Relaxation rate of the Fredrickson–Andersen chain with a softened constraint

In equilibrium the sites of an infinite chain independently hold 0 or 1, with probabilities 9/25 and 16/25. Site i is redrawn at rate 1 if at least one of the sets {i − 1} and {i + 1} holds only 1's, and at rate 1/10 otherwise. Bound the generator's gap Δ.

All bounds are rounded outwards (lower ones down, upper ones up). The percentage width comes from the printed bounds, as does the percentage after “at least”, which is rounded down.

Minus the generator is H = Σhᵢ, where hᵢ = g(1 − average over site i), and the rate g depends on the context, which is written with a dot for that site. Comparison with independent sites gives Δ ≥ 1/10.

On 2 free sites (in parentheses) between fixed ones, the nonzero blocks of H are
0(00,01,10,11)0: [[32,−16,−16,0], [−9,169,0,−160], [−9,0,169,−160], [0,−90,−90,180]]/250, characteristic polynomial x(250x − 169)(250x² − 381x + 50), eigenvalues 0, 0.145, 169/250, 1.38
0(00,01,10,11)1 (and 1 more with this spectrum): [[176,−160,−16,0], [−90,250,0,−160], [−9,0,169,−160], [0,−90,−90,180]]/250, characteristic polynomial x(x − 1)(250x² − 525x + 194), eigenvalues 0, 0.479, 1, 1.62
1(00,01,10,11)1: [[32,−16,−16,0], [−9,25,0,−16], [−9,0,25,−16], [0,−9,−9,18]]/25, eigenvalues 0, 1 (×2), 2

On 3 free sites, the slowest blocks of H are
0(000,001,010,011,100,101,110,111)0: [[48,−16,−16,0,−16,0,0,0], [−9,185,0,−160,0,−16,0,0], [−9,0,329,−160,0,0,−160,0], [0,−90,−90,340,0,0,0,−160], [−9,0,0,0,185,−16,−160,0], [0,−9,0,0,−9,178,0,−160], [0,0,−90,0,−90,0,340,−160], [0,0,0,−90,0,−90,−90,270]]/250, eigenvalues 0, 0.193, 0.479, 0.573, 0.903, …
0(000,001,010,011,100,101,110,111)1 (and 1 more with this spectrum): [[192,−160,−16,0,−16,0,0,0], [−90,266,0,−160,0,−16,0,0], [−9,0,329,−160,0,0,−160,0], [0,−90,−90,340,0,0,0,−160], [−9,0,0,0,329,−160,−160,0], [0,−9,0,0,−90,259,0,−160], [0,0,−90,0,−90,0,340,−160], [0,0,0,−90,0,−90,−90,270]]/250, eigenvalues 0, 0.377, 0.767, 1, 1.30, …

A short certificate, checked exactly, is M = {h₁,h₂} + ΣᵢΣ_P aᵢ(P) g(P) Pᵢ ≥ 0, where h = Σg(P) P, with one projector P for each context:
context | g | a₁, a₂ | g − Σa
0·0 | 1/10 | 0, −0.04 | 0.14
0·1 | 1 | 0.6, 0.26 | 0.14
1·0 | 1 | 0.25, 0.61 | 0.14
1·1 | 1 | 0.45, 0.41 | 0.14
The anticommutators have total weight 1 at distance 1, as in H², and farther terms commute and have products ≥ 0. So the translates of M add up to at most H² − 0.14H, and Δ ≥ 0.14.

Upper bounds. A test function Σₓe^(ikx)uₓ gives Δ ≤ f/S, its Dirichlet form over its variance, per site. Below, [w] is 1 where the string w occurs and 0 elsewhere. For u = [000] at k = 0, f sums probability × rate × |change|² over one direction of each move that contributes: 00(1→0)00 104976/9765625 × 9/250 × 9; 00(1→0)01 186624/9765625 × 9/250 × 4; 00(1→0)1 20736/390625 × 9/25 × 1; 10(1→0)00 186624/9765625 × 9/250 × 4; 10(1→0)01 331776/9765625 × 9/250 × 1; 1(1→0)00 20736/390625 × 9/25 × 1. S is the Fourier sum of the covariances at all distances, and both come from unrounded values. The best few distinct bounds from each length of string, with k the best multiple of π/2 or π/3 for each u:
u | mean | covariance at distance 0, 1, … | k | S | f | Δ ≤
[0] | 9/25 | 144/625 | 0 | 144/625 | 0.2035 | 0.884
[00] | 81/625 | 0.113, 0.0299 | 0 | 67392/390625 | 230688/1953125 | 89/130
[01] | 144/625 | 0.177, −0.0531 | π | 0.283 | 0.310 | 1.10
[000] | 729/15625 | 0.0445, 0.0146, 0.00387 | 0 | 3977424/48828125 | 59118984/1220703125 | 327/550
[101] | 0.147 | 0.126, −0.0217, 0.0122 | π | 0.1937 | 0.1686 | 0.871
[0000] | 0.0168 | 0.0165, 0.00576, 0.00189, 0.000502 | 0 | 0.03284 | 0.01966 | 0.599
[00000] | 0.00605 | 0.00601, 0.00214, 0.000747, 0.000246, … | 0 | 0.0124 | 0.00789 | 0.637
[000000] | 0.00218 | 0.00217, 0.000779, 0.000277, 0.0000968, … | 0 | 0.00456 | 0.00314 | 0.689
Optimizing u on 2, 3, 7, 9 sites (2, 4, 64, 256 parameters, 0.5 s) gives Δ ≤ 0.6844, 0.532, 0.4631, 0.4623 at k = 0.

Lower bounds. Let εₘ be the least nonzero level of m consecutive terms with the worst fixed boundary. Terms more than 1 apart commute, so their products are ≥ 0, and ‖h‖ ≤ 1. Squaring the block and adding its translates, as Knabe did, then gives Δ ≥ (mεₘ − 1)/(m − 1). Gosset and Mozgunov's weights j(m + 1 − j) on the terms give (75/77)(ε₈ − 1/15) at m = 8. More flexibly, a semidefinite program makes Σᵢⱼhᵢhⱼ/(m − |i − j|) − γΣhᵢ/m + Y⊗1 − 1⊗Y ≥ 0 on the block, where Y acts on the excited states of m − 1 terms, within each class of strings that they connect. Over all translates Y cancels and only distant products are missing, so H² ≥ γH and Δ ≥ γ.
m | largest matrix | εₘ ≥ | that boundary | Knabe | Gosset–Mozgunov | unknowns in Y | γ | seconds
2 | 4 | 0.1450 | 0…0 | none | none | 4 | 0.148 | 0.02
3 | 8 | 0.1928 | 0…0 | none | none | 24 | 0.290 | 0.02
4 | 16 | 0.2396 | 0…0 | none | 0.0471 | 112 | 0.377 | 0.03
5 | 32 | 0.2802 | 0…0 | 0.100 | 0.150 | 480 | 0.431 | 0.1
6 | 64 | 0.3076 | 0…0 | 0.169 | 0.207 | 1984 | 0.4551 | 2
7 | 128 | 0.3196 | 0…0 | 0.2062 | 0.236 | 8064 | 0.4606 | 82
8 | 256 | 0.3237 | 0…0 | 0.227 | 0.250 | – | not run | 0.1

What mattered at m = 6. Each version of that inequality is limited by a worst block state (uncertified), whose products at distance 0, 1, … add up to about the best γ, in units of its energy. With Y = 0 it has 21, 19, 10, 10, 19, 21% of its energy on successive terms, whereas Y forces equal shares.
version | % of its energy in the leading contexts | products by distance | γ
Y = 0 | 0·0: 42, 0·1: 27, 1·0: 27, 1·1: 4 | 0.624, −0.406, 0.057, 0.011, 0.002, 0.0004 | 0.288
no products beyond distance 1 | 0·0: 90, 0·1: 5, 1·0: 5, the rest: <1 | 0.192, −0.012 | 0.180
full | 0·0: 42, 0·1: 28, 1·0: 28, 1·1: 2 | 0.627, −0.371, 0.113, 0.050, 0.025, 0.012 | 0.4551

So 0.4606 ≤ Δ ≤ 0.4623, a width of 0.37% of the upper bound. The level ε₈ ≤ 0.3238, with 17, 17, 10, 6, 6, 10, 17, 17% of its energy on successive terms, lies at least 29% below Δ: the ends put it inside the bulk gap.